²³O in the d5/2–s1/2–d3/2 shell model with a surface delta force, spin 3/2

²³O is modelled as seven neutrons outside an inert ¹⁶O core, in the finite basis of the orbits 0d5/2, 1s1/2 and 0d3/2 at ε = 0, 0.9 and 5.1 MeV. They interact only through the surface delta force −4πA δ(Ω₁₂), with all radial integrals set to 1 and A = 0.7 MeV. Bound E, the lowest of the 24 levels with spin I = 3/2.

Bounds are rounded outwards (lower ones down, upper ones up). Gaps come from the printed numbers, and each set of other percentages is rounded to sum to 100%, counting any unlisted rest.

Diagonal elements of the interaction V, in MeV:
d5/2–d5/2, J = 0, 2, 4: −2.10, −0.48, −0.20
d5/2–s1/2, J = 2, 3: −0.84, 0
d5/2–d3/2, J = 1…4: 0, −0.24, 0, −0.80
s1/2–s1/2, J = 0: −0.70
s1/2–d3/2, J = 1, 2: 0, −0.56
d3/2–d3/2, J = 0, 2: −1.40, −0.28
Between J = 0 pairs in d5/2, s1/2, d3/2, V ≈ [−2.10, −1.21, −1.71; −1.21, −0.70, −0.99; −1.71, −0.99, −1.40].

Average over all determinants of (d5/2)⁶ (s1/2)¹. Pair counts times means of the unrounded V are 15·(−0.420) for d5/2–d5/2 and 6·(−0.350) for d5/2–s1/2. With Σε = 0.9, this centroid, taken without regard to spin, is −7.50.

H is the sum over 21 pairs of V + (ε₁ + ε₂)/6, whose lowest eigenvalues are at least −3.708 (J = 0), −1.947 (J = 2), −0.495 (J = 4) and 0.054 (J = 2). So E ≥ 21·(−3.708) ≥ −77.87. By Sasaki's bound one pair state holds at most (7 − 1)/2 = 3 pairs, so filling the multiplets gives E ≥ 3·(−3.708) + 15·(−1.947) + 3·(−0.495) ≥ −41.82.

Minimizing ⟨H⟩ over two-body density matrices that obey necessary conditions gives a lower bound. Coupled to good angular momentum, the matrix has 30 entries, with ⟨I²⟩ = 15/4 (which fixes the spin only on average). D, Q and G require ⟨O†O⟩ ≥ 0 for O = aa, a†a† and a†a, and T1 and T2 require ⟨O†O + OO†⟩ ≥ 0 for a†a†a† and a†a†a, in blocks labelled by the rank of O. Where a row's optimum clearly violates a block not yet imposed, one is named.
conditions | blocks, largest size | E ≥ | gap | violated eigenvalue | time
D | 5, 5 | −41.24 | 867% | G(1): −4.0 | 20 ms
DQ | 10, 5 | −20.69 | 378% | G(1): −1.5 | 20 ms
DG | 11, 8 | −8.95 | 99% | Q(0): −0.21 | 50 ms
DQG | 16, 8 | −8.50 | 88% | T2(3/2): −0.051 | 60 ms
+T1 | 22, 10 | −8.31 | 83% | T2(5/2): −0.013 | 80 ms
+T2 | 29, 32 | −8.26 | 82% | – | 0.2 s
From above, diagonalization (104 states, 40 ms) gives −4.81. So −8.26 ≤ E ≤ −4.81 MeV, with the lower bound from the +T2 row, whose own certificate isn't printed. Gaps to that upper bound are shares of 4.20 MeV, the depth of V's lowest eigenvalue.

In the trial state, the DQG certificate's squares make up its gap of 3.69 MeV (G 78%, D 14%, Q 8%). Of its 6 G blocks, these matter most. Listed, from unrounded values, are the lowest eigenvalue at the DQ optimum, the MeV lost if the block is dropped, its squares' value in the trial state, and the main transitions in its leading square.
block | eigenvalue | loss | value | transitions
(1) | −1.50 | 2.2 | 1.93 | 53% d3/2→d3/2, 30% d3/2→d5/2, 8% d5/2→d5/2
(2) | −0.96 | 0.31 | 0.23 | 73% d3/2→d5/2, 16% d3/2→s1/2
(3) | −0.69 | 0.050 | 0.72 | 43% d3/2→d5/2, 42% d3/2→d3/2, 8% s1/2→d5/2

The orbits' occupations (uncertified), and the number of pairs in the fullest J = 0 state:
optimum | d5/2 | s1/2 | d3/2 | pairs
DQ | 4.00 | 1.00 | 2.00 | 6.06
DQG | 5.13 | 1.58 | 0.29 | 1.15
+T1 | 5.06 | 1.64 | 0.30 | 1.19
+T2 | 5.03 | 1.67 | 0.29 | 1.21
diagonalization | 5.06 | 0.88 | 1.06 | 1.34

With ⟨H⟩ ≤ −4.81 added, the last rung proves that the lowest state has, on average, 3.79 to 5.96 nucleons in d5/2, 0.18 to 2.00 in s1/2 and 0.00 to 1.59 in d3/2.